7 repelling beads joined by 8 springs

Classical beads a to g move in a plane. Each of the springs ab, ae, bc, bf, cd, de, dg, ef has the energy r²/2, and each of the 21 pairs of beads adds −ln r, r being their distance. Springs can cross. Enclose the lowest energy E₀.

Bounds are rounded outwards (lower ones down, upper ones up), the best c down, and energies in other dimensions up. Unless stated otherwise, gaps come from the printed bounds.

For any w > 0, −ln r ≥ m(w) − wr²/2 with m = (1 + ln w)/2, and equality at w = 1/r². Giving each pair a weight w leaves Σ m(w) plus a quadratic form in the positions, with the matrix Ω = L − L(w), where L is the springs' graph Laplacian and L(w) that of the weights. So Ω ⪰ 0 proves E₀ ≥ Σ m(w).

Equal weights. The degrees are 2, 3, 2, 3, 3, 2, 1, and det(λ − L) = λ(λ − 2)(λ² − 6λ + 7)(λ³ − 8λ² + 17λ − 8). Its lowest nonzero root, 0.65708, must cover the eigenvalue 7w of L(w), so w = 0.09386 (rounded down) and E₀ ≥ −14.35.

Paths. There are 8, 10, 3 pairs at graph distances D = 1, 2, 3. Try w = c/D². By Cauchy–Schwarz a pair's r² is at most D times the sum of r² along a shortest path, so it loads each spring there by c/D, shared equally among such paths. The loads, divided by c, are
de: 1 + 4/2 + 2/3 = 3.6667
dg: 1 + 2/2 + 3/3 = 3
bc cd: 1 + 3/2 + 1/3 = 2.8333
ae ef: 1 + 2/2 + 1/3 = 2.3333
ab bf: 1 + 2/2 = 2
Loads up to 1 keep Ω ⪰ 0, so c ≈ 0.2727. The unrounded c gives m ≈ −0.1496, −0.8428, −1.2483 and E₀ ≥ −13.37. Testing Ω directly allows c = 0.3752, for −10.03.

Free weights. E is convex in the Gram matrix of the beads, so its minimum in 6 dimensions is easy to find, and its unrounded distances give the best w, here rounded down.
pairs | D | r | w | m | r in 2D
ab bf | 1 | 1.359 | 0.541 | 0.1928 | 1.00–1.65
ae ef | 1 | 1.494 | 0.448 | 0.0985 | 1.11–1.84
bc | 1 | 1.753 | 0.325 | −0.0620 | 1.73
cd | 1 | 1.592 | 0.394 | 0.0343 | 1.52
de | 1 | 2.042 | 0.239 | −0.2156 | 2.07
dg | 1 | 1.750 | 0.326 | −0.0604 | 1.75
ac cf | 2 | 2.628 | 0.144 | −0.4690 | 2.72–2.89
ad df | 2 | 3.211 | 0.097 | −0.6665 | 3.18–3.60
af | 2 | 1.658 | 0.363 | −0.0067 | 1.29
bd | 2 | 2.866 | 0.121 | −0.5560 | 2.77
be | 2 | 1.676 | 0.355 | −0.0178 | 1.50
ce | 2 | 2.062 | 0.235 | −0.2241 | 2.01
cg | 2 | 3.134 | 0.101 | −0.6463 | 3.06
eg | 2 | 3.686 | 0.0735 | −0.8052 | 3.73
ag fg | 3 | 4.896 | 0.0417 | −1.0886 | 4.83–5.34
bg | 3 | 4.606 | 0.0471 | −1.0277 | 4.51
Ω has the diagonal 0.365, 1.07, 0.657, 1.726, 1.202, 0.365, 0.369, and exact elimination finds only the positive pivots 0.365, 0.493, 0.105, 0.05, 0.008, 0.0009. So E₀ ≥ −7.46. Weights of 14 digits (<0.01 s) give −7.44, and with the best of 150 descents in 2D,
−7.44 ≤ E₀ ≤ −7.04.

Relative to the spring energy, which the virial theorem fixes at 10.5, the gap is 70% with equal weights, 60% with paths, 28% with the best c and 3.8% with free weights. The relaxed optimum spans 3 dimensions (numerically), with Σx² = 19.7, 2.62, 1.38 along its principal axes. The trial has Σx² = 21.3, 3.11. Of the gap, from unrounded values, 11.0% is the quadratic form Ω, and the tangents lose 89.0%, led by the rows of ae (31.8%), ab (30.7%) and af (13.8%). The best energies found in 1D (−5.25) and in 3D (−7.43) obey the same bound.